A lower bound worked in full for hydroxydiazene (HNNOH), (4e, 3o)

The model geometry is planar Cs, with these bond lengths in Å: N1–N2 1.23; N2–O 1.33; N1–H1 1.02; O–H2 0.98. Angles: O–N2–N1 113°, H1–N1–N2 107°, H2–O–N2 107°. Dihedrals: O–N2–N1–H1 180°, H2–O–N2–N1 0°. H is the Coulomb Hamiltonian of 4 electrons in the 3 natural orbitals of a ¹A′ CASSCF/cc-pVDZ solution, with 10 inner orbitals (10 a′) kept full.

Orbitals (Cs labels; main atomic weights):
1 (a″): O 2pπ
2 (a″): π(N1–N2); N1 2p 55%, N2 2p 42%
3 (a″): π*(N1–N2); N2 2p 51%, N1 2p 45%

With E_pq = Σ_σ a†_pσ a_qσ, and leaving out the constant energy of the nuclei and inner orbitals, H = Σ h_pq E_pq + ½ Σ (pq|rs)(E_pq E_rs − δ_qr E_ps). The integrals below, rounded to whole millihartrees (mEh), define this finite model, whose lower bounds say nothing about the continuum. Those not related to them by permutation symmetry are zero.
h₁₁ = −1914, h₂₂ = −1652, h₃₃ = −1349, h₁₂ = −64, h₁₃ = −7, h₂₃ = 100
(11|11) = 726, (22|22) = 537, (33|33) = 578, (11|22) = 311, (11|33) = 338, (22|33) = 543
(12|12) = 21, (13|13) = 34, (23|23) = 174
(11|12) = −55, (11|13) = 79, (11|23) = −78, (12|13) = −26, (12|22) = 33, (12|23) = −19, (12|33) = 35, (13|22) = −45, (13|23) = 14, (13|33) = −50, (22|23) = 24, (23|33) = −1

Enclose its lowest singlet energy E by a trial state and a certificate short enough to check.

Energy bounds are rounded outwards (lower ones down, upper ones up), and floors on eigenvalues are rounded down. Gaps come from the printed energies.

The determinant Φ with occupations |220⟩ has E₀ = 2h₁₁ + 2h₂₂ + (11|11) + (22|22) + 4(11|22) − 2(12|12) = −4667. These orthogonal functions have its spin:
E₃₂²Φ/2, with coupling to Φ (23|23) = 174, lies −2h₂₂ + 2h₃₃ − (22|22) + (33|33) − 4(11|22) + 4(11|33) + 2(12|12) − 2(13|13) = 729 above it
On Φ and these, H − E₀ has the lower triangle [0; 174, 729]. The coefficients 1, −0.23 give E ≤ −4667 − 41.4759/1.0529 ≤ −4706.39. Full CI, which is numerically exact, gives E ≤ −4706.902, so the correlation energy E₀ − E is 39.902 mEh.

On 4 electrons, H is a sum over pairs of K = (h + h′)/3 + v, where h and h′ act on the pair's two electrons and v is their repulsion. A singlet has on average 3 singlet and 3 triplet pairs. Each costs at least K's lowest eigenvalue for its spin (the D condition). The normalized pair 11 has 2×(−1914)/3 + 726 = −550.0, and 12 has (−1914 − 1652)/3 + 311 ± 21. Here are K's blocks, as rounded lower triangles, each with a floor on its eigenvalues that was proved by exact elimination.
Singlet 11, 12, 13, 22, 23, 33: [−550.0; −108.0, −856.7; 108.4, −70.7, −715.7; 21.0, 16.5, −26.9, −564.3; −36.8, −66.3, 27.7, 81.1, −283.3; 34.0, 19.8, −74.0, 174.0, 45.7, −321.3] ≥ −908.0
Triplet 12, 13, 23: [−898.7; −18.7, −783.7; 28.3, −0.3, −631.3] ≥ −904.6
So E ≥ −3×908.0 − 3×904.6 = −5437.8, a gap of 1832% of the correlation energy.

Holes give the Q condition. The full shell has the Fock elements F₁₁ = −1914 + 726 + 2×311 − 21 + 2×338 − 34 = 55, F₂₂ = −1652 + 537 + 2×311 − 21 + 2×543 − 174 = 398, F₃₃ = −1349 + 578 + 2×338 − 34 + 2×543 − 174 = 783, F₁₂ = −30, F₁₃ = −49 and F₂₃ = −7, and the energy tr(h + F) = −3679. Its 2 holes have −F for h and the same repulsion, and form one singlet pair.
Singlet 11, 12, 13, 22, 23, 33: [616.00; −35.36, −121.00; 181.02, −97.00, −466.00; 21.00, 89.10, −26.87, −259.00; −36.77, −15.00, 79.00, 43.84, −464.00; 34.00, 19.80, −1.41, 174.00, 8.49, −988.00] ≥ −1027.91
So E ≥ −3679 − 1027.91 = −4706.91, which is exact but for rounding, since any state of one pair is allowed.